A correlation in the three-state Potts ferromagnet on the prismatic pentagonal lattice

The infinite prismatic pentagonal lattice has sites A, B and C in each cell (x,y). The bonds are A–B, A–B(−1,0), A–C(0,−1), B–C, C–C(1,0) and their translates, where a bare letter means cell 0. Each site has one of the colours a, b, c, and δᵢⱼ is 1 for equal colours and 0 otherwise. The Boltzmann weight has a factor 2^δᵢⱼ for each bond. Bound ⟨δᵢⱼ⟩ on sites A and B, averaged over the lattice's symmetries, in any periodic Gibbs state.

Bounds are rounded outwards (lower ones down, upper ones up), and the gaps between them come from the printed numbers.

Averaging over lattice symmetries and permuting the colours keeps a state Gibbs. In a Gibbs state any finite set of free sites has Boltzmann probabilities given its boundary (the Dobrushin–Lanford–Ruelle equations), but the boundary's distribution is unknown. So any quantity's average lies between its least and greatest conditional mean, and terms that average to zero by symmetry may be added to it first. The tables give these conditional means, with one boundary state for each distinct row of means, and in each ⟨X⟩ is the wanted average.

Let site 0 = A be free, with the boundary 1 = B, 2 = B(−1,0), 3 = C(0,−1). Take X = (δ₀₁ + δ₀₂)/2.
boundary | odds a:b:c | X
aaa | 8:1:1 | 4/5
aab | 4:2:1 | 4/7
aba | 4:2:1 | 3/7
abc | 1:1:1 | 1/3
X is least at abc, so ⟨X⟩ ≥ 1/3. X is greatest at aaa, so ⟨X⟩ ≤ 4/5.

Let sites 0 = B(−1,0) and 1 = A be free, with the boundary 2 = A(−1,0), 3 = C(−1,0), 4 = B, 5 = C(0,−1). Take X = δ₀₁ and Y = (δ₀₂ + δ₁₄)/2. By symmetry ⟨X⟩ = ⟨Y⟩.
boundary | odds aa:ab:ac:ba:bb:bc:ca:cb:cc | X | Y | X − (5/16)(X − Y) | X + (5/7)(X − Y)
aaaa | 32:4:4:4:2:1:4:1:2 | 2/3 | 20/27 | 0.690 | 116/189
aaab | 16:8:4:2:4:1:2:2:2 | 22/41 | 24/41 | 0.552 | 0.502
aaba | 16:8:4:2:4:1:2:2:2 | 22/41 | 21/41 | 0.529 | 0.554
aabb | 8:16:4:1:8:1:1:4:2 | 2/5 | 28/45 | 0.469 | 0.241
aabc | 8:8:8:1:4:2:1:2:4 | 8/19 | 1/2 | 271/608 | 0.365
abab | 4:2:1:2:4:1:1:1:1 | 9/17 | 7/17 | 0.493 | 0.613
abac | 8:2:4:4:4:4:2:1:4 | 16/33 | 14/33 | 0.466 | 0.528
abbc | 4:4:4:2:8:4:1:2:4 | 16/33 | 13/33 | 0.456 | 0.550
abcb | 4:4:4:2:8:4:1:2:4 | 16/33 | 4/11 | 0.447 | 0.571
X − (5/16)(X − Y) is least at aabc, so ⟨X⟩ ≥ 271/608. X + (5/7)(X − Y) is greatest at aaaa, so ⟨X⟩ ≤ 116/189.

Let sites 0 = A, 1 = B and 2 = A(1,0) be free, with the boundary 3 = B(−1,0), 4 = C(0,−1), 5 = C, 6 = B(1,0), 7 = C(1,−1). Take X = (δ₀₁ + δ₁₂)/2, Y = (δ₀₅ + δ₂₅)/2, V = (δ₃₄ + δ₆₇)/2 and W = (δ₀₃ + δ₂₆)/2. By symmetry ⟨Y⟩ = ⟨V⟩ and ⟨X⟩ = ⟨W⟩.
boundary | X | Y | V | W | X − (1/9)(Y − V) + (2/7)(X − W) | X + (1/7)(Y − V)
aaaaa | 94/149 | 108/149 | 1 | 108/149 | 0.635 | 617/1043
aaaab | 130/231 | 136/231 | 1/2 | 136/231 | 0.545 | 0.575
aaaba | 130/231 | 136/231 | 1/2 | 41/77 | 0.562 | 0.575
aaabb | 128/259 | 117/259 | 1 | 172/259 | 0.507 | 0.416
aaabc | 55/109 | 103/218 | 1/2 | 117/218 | 0.498 | 0.501
aabaa | 122/247 | 45/247 | 1 | 164/247 | 0.536 | 0.377
aabab | 103/210 | 131/420 | 1/2 | 109/210 | 0.503 | 0.464
aabac | 95/203 | 83/406 | 1/2 | 107/203 | 0.484 | 0.426
aabba | 103/210 | 131/420 | 1/2 | 113/210 | 0.498 | 0.464
aabbc | 97/207 | 131/414 | 1/2 | 37/69 | 0.470 | 0.442
aabca | 95/203 | 83/406 | 1/2 | 104/203 | 0.488 | 0.426
aabcb | 97/207 | 131/414 | 1/2 | 104/207 | 0.479 | 0.442
aabcc | 52/119 | 45/238 | 1 | 76/119 | 0.4695 | 0.321
abaab | 32/61 | 82/183 | 0 | 82/183 | 0.497 | 0.589
abaac | 47/91 | 41/91 | 0 | 41/91 | 0.485 | 0.581
ababa | 32/61 | 82/183 | 0 | 25/61 | 0.508 | 0.589
ababc | 17/35 | 117/350 | 0 | 72/175 | 0.470 | 0.533
abaca | 47/91 | 41/91 | 0 | 37/91 | 0.498 | 0.581
abacb | 17/35 | 117/350 | 0 | 71/175 | 0.471 | 0.533
abbab | 32/61 | 82/183 | 0 | 68/183 | 0.519 | 0.589
abbac | 17/35 | 117/350 | 0 | 67/175 | 0.478 | 0.533
abbca | 17/35 | 117/350 | 0 | 66/175 | 0.480 | 0.533
abbcb | 47/91 | 41/91 | 0 | 33/91 | 0.510 | 0.581
abcab | 8/17 | 19/85 | 0 | 33/85 | 359/765 | 0.503
X − (1/9)(Y − V) + (2/7)(X − W) is least at abcab, so ⟨X⟩ ≥ 359/765. X + (1/7)(Y − V) is greatest at aaaaa, so ⟨X⟩ ≤ 617/1043.

Using every such identity gives a linear program for the boundary states' probabilities. Each row below adds one set of free sites, which replaces any that it contains. Gaps are relative to |⟨δᵢⱼ⟩ − 1/3|, the distance from random states, which is 0.174 at the Monte Carlo estimate ⟨δᵢⱼ⟩ ≈ 0.507.
region added | unknowns | ⟨δᵢⱼ⟩ ≥ | ⟨δᵢⱼ⟩ ≤ | gap | time
each single site | 12 | 0.333 | 0.800 | 268% | <0.01 s
B(−1,0), A | 18 | 0.446 | 0.614 | 97% | <0.01 s
C(0,−1), A | 35 | 0.453 | 0.612 | 91% | 0.01 s
C, C(1,0) | 79 | 0.453 | 0.611 | 91% | 0.03 s
A, B, A(1,0) | 94 | 0.471 | 0.566 | 55% | 0.03 s
B(−1,0), C(−1,0), A | 191 | 0.485 | 0.543 | 33% | 0.09 s
B(−1,0), A, B, A(1,0) | 236 | 0.488 | 0.538 | 29% | 0.2 s
A, B, A(1,0), B(1,0), A(2,0) | 362 | 0.490 | 0.537 | 27% | 1 s
C(1,−1), A, B, A(1,0), B(1,0), A(2,0) | 240 | 0.492 | 0.537 | 26% | 2 s

In row 7, the range is [0.443, 0.603] from one region and its own symmetries alone, the same with identities between single sites and [0.486, 0.540] with those between pairs. With the weight 2^(δᵢⱼ) changed to w^(δᵢⱼ), row 7 gives [0.384, 0.386] at w = 5/4, [0.426, 0.434] at w = 3/2, [0.558, 0.778] at w = 3 and [0.615, 0.957] at w = 5.